A sum of squares for the transverse-field Ising model on an infinite stub chain

Each site has a spin ½ with Pauli matrices X, Y, Z, and a string is a product of these. H is the sum of h over all shifts of the site numbers by multiples of 3. Enclose the ground-state energy per cell, e₀, for
  (a) h = Z₁Z₂ − 2Z₁Z₃ − Z₃Z₄ − 5X₁ − 2X₂ − 2X₃
  (b) h = 2Z₁Z₂ + 3Z₁Z₃ + Z₃Z₄ − X₁ − 3X₂ − 2X₃

Bounds are rounded outwards (lower ones down, upper ones up). Unless stated otherwise, percentages come from the rounded numbers as printed.

(a) Giving each term its own lowest eigenvalue, e₀ ≥ −13. The aim is to write the energy as a constant plus squares A†A, whose means cannot be negative. H is unchanged by shifts. Average the ground state over them, and write ≃ between operators that then have equal means. In A†A, two strings with real coefficients leave a cross term only if they commute, and a relative factor i reverses that. Take
  A₁ = 6 + Z₁Z₂ − X₁ − 5X₂
    A₁² = 63 + 12Z₁Z₂ − 12X₁ − 60X₂ + 10X₁X₂
  A₂ = 9 − 4Z₃Z₄ − 7X₃ − 3iY₁Z₂ + 3iZ₁Y₂ − 3iY₁Z₃
    A₂†A₂ = 173 − 72Z₃Z₄ − 126X₃ + 42Y₁Y₃ − 18X₁X₂ + 18Z₂Z₃
  A₃ = 8Z₁ + Z₂ − 3Z₃ − 7iY₁ + iY₃
    A₃†A₃ = 124 + 16Z₁Z₂ − 48Z₁Z₃ − 112X₁ − 6Z₂Z₃ − 6X₃ − 14Y₁Y₃
Let W = 2A₁² + A₂†A₂ + 3A₃†A₃, and compare it with the energy term by term:
operator | coefficient in W | in 72h
Z₁Z₂ | 2·12 + 3·16 = 72 | 72
Z₁Z₃ | 3·(−48) = −144 | −144
Z₃Z₄ | −72 | −72
X₁ | 2·(−12) + 3·(−112) = −360 | −360
X₂ | 2·(−60) = −120 | −144
X₃ | −126 + 3·(−6) = −144 | −144
X₁X₂ | 2·10 − 18 = 2 | 0
Y₁Y₃ | 42 + 3·(−14) = 0 | 0
Z₂Z₃ | 18 + 3·(−6) = 0 | 0
1 | 2·63 + 173 + 3·124 = 671 | 0
So 72h ≃ W − 671 − 24X₂ − 2X₁X₂. As ⟨W⟩ ≥ 0 and no string's mean exceeds 1 in size, e₀ ≥ (−671 − 24 − 2)/72 = −697/72 ≥ −9.6806.

For an upper bound, take the state (unnormalized, with Z = 1 on ↑), repeated every three sites:
  5|↑↑↑⟩ + 4|↑↑↓⟩ + 6|↑↓↑⟩ + 4|↑↓↓⟩ + 4|↓↑↑⟩ + 6|↓↑↓⟩ + 4|↓↓↑⟩ + 5|↓↓↓⟩ on sites 1, 2 and 3, with ⟨X₁⟩ = ⟨X₃⟩ = 88/93, ⟨Z₁⟩ = ⟨Z₃⟩ = 0, ⟨X₂⟩ = 92/93, ⟨Z₁Z₂⟩ = −11/93, ⟨Z₁Z₃⟩ = 29/93
A term's mean is the product of its parts' means in the blocks. This gives ⟨h⟩ = −11/93 − 2·(29/93) − 5·(88/93) − 2·(92/93) − 2·(88/93) = −869/93 ≤ −9.3440.

Hence −9.6806 ≤ e₀ ≤ −9.3440, a gap of 3.6% of the trial energy's depth below the spectrum's mean (at 0). A ring of 12 sites gives −9.440 (uncertified). Of the unrounded lower bound's slack in that ring, in shares rounded to add up, the squares in turn hold 2%, 75%, 20%, and the leftover terms 3%.

(b) Term by term, e₀ ≥ −12. Average as before. Take
  A₁ = 3 + 6Z₁Z₃ − 4iZ₁Y₃ + iY₃Z₄ + 2Z₁Z₄
    A₁†A₁ = 66 + 36Z₁Z₃ + 4Z₁Z₄ − 48X₃ + 12Z₁X₃Z₄ + 24Z₃Z₄
  A₂ = 3 + 4Z₁Z₃ − 2iY₁Z₃ − iY₃Z₄
    A₂†A₂ = 30 + 24Z₁Z₃ − 16X₁ − 8Z₁X₃Z₄
  A₃ = 2Z₁ + 4Z₂ − 3iY₂
    A₃†A₃ = 29 + 16Z₁Z₂ − 24X₂
Let W = 2A₁†A₁ + 3A₂†A₂ + 6A₃†A₃:
operator | in W | in 48h
Z₁Z₂ | 6·16 = 96 | 96
Z₁Z₃ | 2·36 + 3·24 = 144 | 144
Z₃Z₄ | 2·24 = 48 | 48
X₁ | 3·(−16) = −48 | −48
X₂ | 6·(−24) = −144 | −144
X₃ | 2·(−48) = −96 | −96
Z₁Z₄ | 2·4 = 8 | 0
Z₁X₃Z₄ | 2·12 + 3·(−8) = 0 | 0
1 | 2·66 + 3·30 + 6·29 = 396 | 0
So 48h ≃ W − 396 − 8Z₁Z₄. Thus e₀ ≥ (−396 − 8)/48 = −101/12 ≥ −8.4167.

For an upper bound, take the state, repeated every three sites:
  |↑↑↑⟩ + |↑↑↓⟩ + |↑↓↑⟩ + |↑↓↓⟩ + 7|↓↑↑⟩ + 2|↓↑↓⟩ + 4|↓↓↑⟩ + |↓↓↓⟩ on sites 1, 2 and 3, with ⟨X₁⟩ = 14/37, ⟨Z₁⟩ = −33/37, ⟨X₂⟩ = 32/37, ⟨X₃⟩ = 20/37, ⟨Z₃⟩ = 30/37, ⟨Z₁Z₂⟩ = −18/37, ⟨Z₁Z₃⟩ = −30/37
This gives ⟨h⟩ = 2·(−18/37) + 3·(−30/37) + (30/37)·(−33/37) − 14/37 − 3·(32/37) − 2·(20/37) ≤ −8.1826.

Hence −8.4167 ≤ e₀ ≤ −8.1826, a gap of 2.9% of the trial energy's depth below the spectrum's mean (at 0). A ring of 12 sites gives −8.226. The squares hold 15%, 57%, 16%, and the leftover terms 12%.